A donor in an oblate valley and a magnetic field

The masses along x, y and z are 1, 1 and 0.5. In effective atomic units H = ½(p_x + A_x)² + ½(p_y + A_y)² + p_z² − 1/r, with A = 1.5(−y, x, 0) for a field B = 3. Enclose E, the lowest level with L_z = m = −1 and odd parity under z → −z, in the 3D continuum.

Bounds are rounded outwards (lower ones down, upper ones up). Gaps and percentages come from the printed numbers.

Without the attraction the spectrum starts at E₀ = 1.5, the lowest Landau level.

Lowering every inverse mass to 1 and dropping the harmonic term leaves a Coulomb level with n = 3, so E ≥ −1/(2·1·3²) − 1.5 ≥ −1.5556. The kinetic energy contains ½(p_x² + p_y² + p_z²) and ½p_z². Each can take part of the charge, as a Coulomb problem in 3 and 1 dimensions with n ≥ 3 and 1. Shares in the ratio 9 : 1 give E ≥ −1/20 − 1.5 ≥ −1.5500. From above, the trial function r² e^(−λr) with nℓ = 3d has ⟨H⟩ = (5/7)λ² − (1/3)λ − 1.5 + 9/λ², and λ = 1.9 gives E ≤ 2.9384.

To prove E ≥ ε, show that H − ε has no negative eigenvalue. For a share t of the kinetic energy, write H − ε = [t(p² + λ²)/2 − 1/r] + W. The bracket is diagonal in the Sturmians, which are Coulomb functions with the common exponent λ and ⟨1/r⟩ = 1. Its entries are tλn − 1, with n = radial nodes + ℓ + 1, so only the first few are negative. W is a sum of squares ‖Xψ‖². Projecting each Xψ on a few Sturmians can only lower it, and leaves a finite matrix (Bazley–Fox).

Take t = 1, λ = 0.15 and ε = −1.5113, so that W = 1.125(x² + y²) + 0.5p_z² + 0.00005. Drop the last term, which is positive. Let c₁ to c₈ be ψ's coefficients on (nℓ) = 3d, 4d, 5d, 5g, 6d, 6g, 7d, 7g. The bracket is nonnegative on all others, and on these it gives
  −0.55c₁² − 0.4c₂² − 0.25c₃² − 0.25c₄² − 0.1c₅² − 0.1c₆² + 0.05c₇² + 0.05c₈².
Projected on n ≤ 5, the term in x² + y² adds
  8000(c₁ − (√6/2)c₂ + (√21/7)c₃ − (5√14/28)c₄ − (√14/28)c₅ + (√35/28)c₆)²
  + 12000(c₂ − (3√14/7)c₃ + (5√21/63)c₄ + (3√21/14)c₅ − 0.7476c₆ − (√21/21)c₇ + 0.2697c₈)²
  + 5200(c₃ − (31√6/52)c₅ + (3√6/13)c₇)²
  + 6019(c₄ − (7√10/26)c₆ + (2√55/65)c₈)²
  + 1212(c₅ − (2/3)c₇)²
  + 3878(c₆ − (√22/11)c₈)².
The term in p_z² adds
  0.09500(c₁ + (17√6/114)c₂ − 0.1149c₃ − 0.7033c₄ − (2√14/133)c₅ − (5√35/133)c₆)²
  + 0.1007(c₂ + (9√14/119)c₃ + (2√21/357)c₄ − (4√21/119)c₅ − 0.6089c₆)²
  + 0.06807(c₃ + (√6/27)c₄ + (√6/4)c₅ + (2√15/27)c₆)²
  + 0.04167(c₄ + (√10/10)c₆)²
  + 0.03750(c₅)²
  + 0.03750(c₆)².
The sum has the diagonal 8000, 24000, 39486, 11178, 24015, 15305, 2772, 1891. Eliminating c₈ down to c₁ gives the pivots 1891, 2508, 774, 1840, 2.66, 881, 344, 1.07. With no negative pivots, E ≥ −1.5113.

Now every square is projected on n ≤ N + 1 and ℓ ≤ max ℓ + 1. The upper bound is Rayleigh–Ritz's on n ≤ N, with its own λ, and both are checked in interval arithmetic.
N | max ℓ | functions | λ | t | lower | upper | gap/binding | seconds, given λ
3 | 2 | 1 | 2.4 | 0.069 | 1.09 | 3.0 | 11 | 0.05
4 | 3 | 2 | 2.5 | 0.058 | 1.14 | 2.8 | 9.6 | 0.05
5 | 4 | 4 | 2.3 | 0.053 | 1.20 | 1.99 | 4.5 | 0.05
7 | 6 | 9 | 2 | 0.047 | 1.264 | 1.68 | 2.4 | 0.06
9 | 8 | 16 | 2 | 0.041 | 1.289 | 1.53 | 1.4 | 0.06
12 | 11 | 30 | 2 | 0.039 | 1.303 | 1.45 | 0.85 | 0.06
16 | 15 | 56 | 2.5 | 0.03 | 1.314 | 1.378 | 0.37 | 0.07
22 | 19 | 108 | 2.5 | 0.029 | 1.3211 | 1.350 | 0.17 | 0.09
30 | 23 | 198 | 3 | 0.023 | 1.3237 | 1.337 | 0.077 | 0.1
42 | 29 | 378 | 4 | 0.015 | 1.3249 | 1.3293 | 0.025 | 0.4
57 | 37 | 684 | 5 | 0.011 | 1.3252 | 1.3263 | 0.0063 | 1
The binding energy obeys 0.1737 ≤ E₀ − E ≤ 0.1748, and relative gaps use its lower end. The earlier lower bounds fall short of the best upper one by 1660% (heaviest mass), 1660% (split charge) and 1630% (the worked projection).

At N = 30 and ε = 1.3237, W = 0.4885|p_x − ip_y − 1.5i(x − iy)|² + 0.025875(x² + y²) + 0.9885p_z² + 0.0038. Without the term in |p_x − ip_y − 1.5i(x − iy)|², the bound is 1.314; without x² + y², the bound is 1.289; without p_z², the bound is 0.65.

Keeping only the lowest angular momenta, at N = 30 and the same λ, with t searched afresh:
max ℓ | its weight in ψ at N = 57 (uncertified) | lower | upper
2 | 0.2351 | 1.13 | 2.7
4 | 0.2506 | 1.21 | 1.93
6 | 0.1894 | 1.267 | 1.65
8 | 0.1267 | 1.299 | 1.52
10 | 0.0800 | 1.307 | 1.45

The best Ritz function's moments (uncertified), with the first trial's in brackets, are ⟨1/r⟩ ≈ 0.299 (0.633), ⟨x² + y²⟩ ≈ 1.32 (2.22), ⟨z²⟩ ≈ 20.3 (1.66), ⟨p_x² + p_y²⟩ ≈ 3.03 (2.06) and ⟨p_z²⟩ ≈ 0.125 (1.55).

Other levels, bounded the same way:
sector | level | lower | upper | level − E ≥ | ≤
m = 0, even in z | 1 | 0.53551 | 0.53560 | −0.79079 | −0.78960
m = 0, odd in z | 1 | 1.3040 | 1.3052 | −0.0223 | −0.0200
m = −1, even in z | 1 | 0.88922 | 0.88923 | −0.43708 | −0.43597

Varying B:
B | E₀ | binding at least | at most
0.9 | 0.45 | 0.14021 | 0.14030
2.1 | 1.05 | 0.1633 | 0.1650
3 | 1.5 | 0.1737 | 0.1748